Hydrogen in a spherical cavity: Temple and Lehmann bounds

In atomic units, H = −½∇² − 1/r acts in the 3D continuum region r < 8, with ψ = 0 at r = 8. Enclose E, the second level with ℓ = 3. Levels are counted within that sector.

Bounds, including intermediate ones, are rounded outwards (lower ones down, upper ones up). Gaps and percentages come from the printed numbers.

If E < ρ ≤ E₃, the third level, then (H − E)(H − ρ) ≥ 0. That gives Temple's E ≥ ⟨H⟩ − variance/(ρ − ⟨H⟩) whenever ⟨H⟩ < ρ. Removing the wall at r = 8 lowers every level, to the Coulomb level n = 3 + 3 = 6, so E₃ ≥ −1²/(2·6²) ≥ −0.01389. A share 0.15 of the kinetic energy holds −1/r above its level n = 4, −0.03125/0.15. The other 0.85 sees the empty cavity, whose third level exceeds 1.465, so E₃ ≥ 0.85·1.465 − 0.03125/0.15 ≥ 1.036. The tangent 1/r ≤ (13/8)/r² + 2/13 turns the empty cavity's Bessel order 7/2 into 3. That function's third positive zero exceeds 13.015, so E₃ ≥ 13.015²/128 − 2/13 ≥ 1.169. Rounding down, take ρ = 1.16.

Put r = 8x and write the radial function as r³ f(x). On 0 < x < 1,
  Hf = [−x f″ − 8f′ − 16f]/(128x).
The measure is x⁸ dx, and f needs f(1) = 0. The first three basis functions are
  f₁ = 1 − x,  Hf₁ = −(1/16)/x + 1/8
  f₂ = x − x²,  Hf₂ = −(1/16)/x + 1/64 + (1/8)x
  f₃ = x² − x³,  Hf₃ = −9/64 + (7/64)x + (1/8)x²
i, j | ⟨fᵢ, fⱼ⟩ | ⟨fᵢ, Hfⱼ⟩ | ⟨Hfᵢ, Hfⱼ⟩
1, 1 | 1/495 | 1/1920 | 11/32256
1, 2 | 1/660 | 7/15840 | 319/860160
2, 2 | 1/858 | 5/12672 | 41/98560
1, 3 | 1/858 | 1/2640 | 1591/4055040
2, 3 | 1/1092 | 193/549120 | 911/2027520
3, 3 | 1/1365 | 31/96096 | 4333/8785920

The 2×2 secular equation 3072ε² − 3392ε + 533 = 0 has roots 0.18974 and 0.91443 (rounded up), so E ≤ 0.91443. Lehmann's vector, which maximizes the Temple bound, is near
  f = 3f₁ − 2f₂ = 3 − 5x + 2x²,
  Hf = −(1/16)/x + 11/32 − (1/4)x,
with ⟨H⟩ = 793/3840 ≈ 0.2065 and variance 0.01802. Subtracting 0.01802/0.9535 ≈ 0.0189 gives E ≥ 0.1876.
The 3×3 secular equation 1572864ε³ − 4419584ε² + 2725632ε − 366457 = 0 has roots 0.18784, 0.61937 and 2.0027 (rounded up), so E ≤ 0.61937. Lehmann's vector is near
  f = 18f₁ − 43f₂ + 24f₃ = 18 − 61x + 67x² − 24x³,
  Hf = (25/16)/x − 115/64 − (11/4)x + 3x²,
with ⟨H⟩ = 10783/17088 ≈ 0.6310 and variance 0.01794. Subtracting 0.01794/0.529 ≈ 0.0339 gives E ≥ 0.5971.

More polynomials close the gap, which is given relative to Δ = E₃ − E ≈ 0.588:
functions | Ritz upper | Temple with Ritz's vector | Lehmann lower | gap/Δ | seconds
2 | 0.92 | −3.40 | 0.19 | 1.2 | 0.003
3 | 0.620 | 0.506 | 0.597 | 0.039 | 0.004
4 | 0.6128 | 0.6028 | 0.6089 | 0.0066 | 0.004
5 | 0.61148 | 0.60822 | 0.61091 | 9.7e-4 | 0.006
7 | 0.6113501 | 0.6113314 | 0.6113448 | 9.0e-6 | 0.007
9 | 0.611349669 | 0.611349631 | 0.611349658 | 1.9e-8 | 0.01

The lower bound that each floor gives, with three functions (the last is min Hψ/ψ for a polynomial with two nodes):
floor | ρ | Lehmann
free atom | −0.01389 | no bound
shared kinetic energy | 1.036 | 0.5879
inverse-square tangent | 1.169 | 0.5981
local energy | 1.198 | 0.5997
At ρ = 1.16, raising the lower bound from 0.597 to 0.611349658 closes 62% of the 3-function gap.

Local-energy bounds on the lowest level at four values of ℓ:
ℓ | lower | upper
0 | −0.49998 | −0.49997
1 | −0.10446 | −0.10445
2 | 0.04605 | 0.04606
3 | 0.18782 | 0.18783
So E lies above the lowest levels of ℓ = 0, 1, 2 and 3.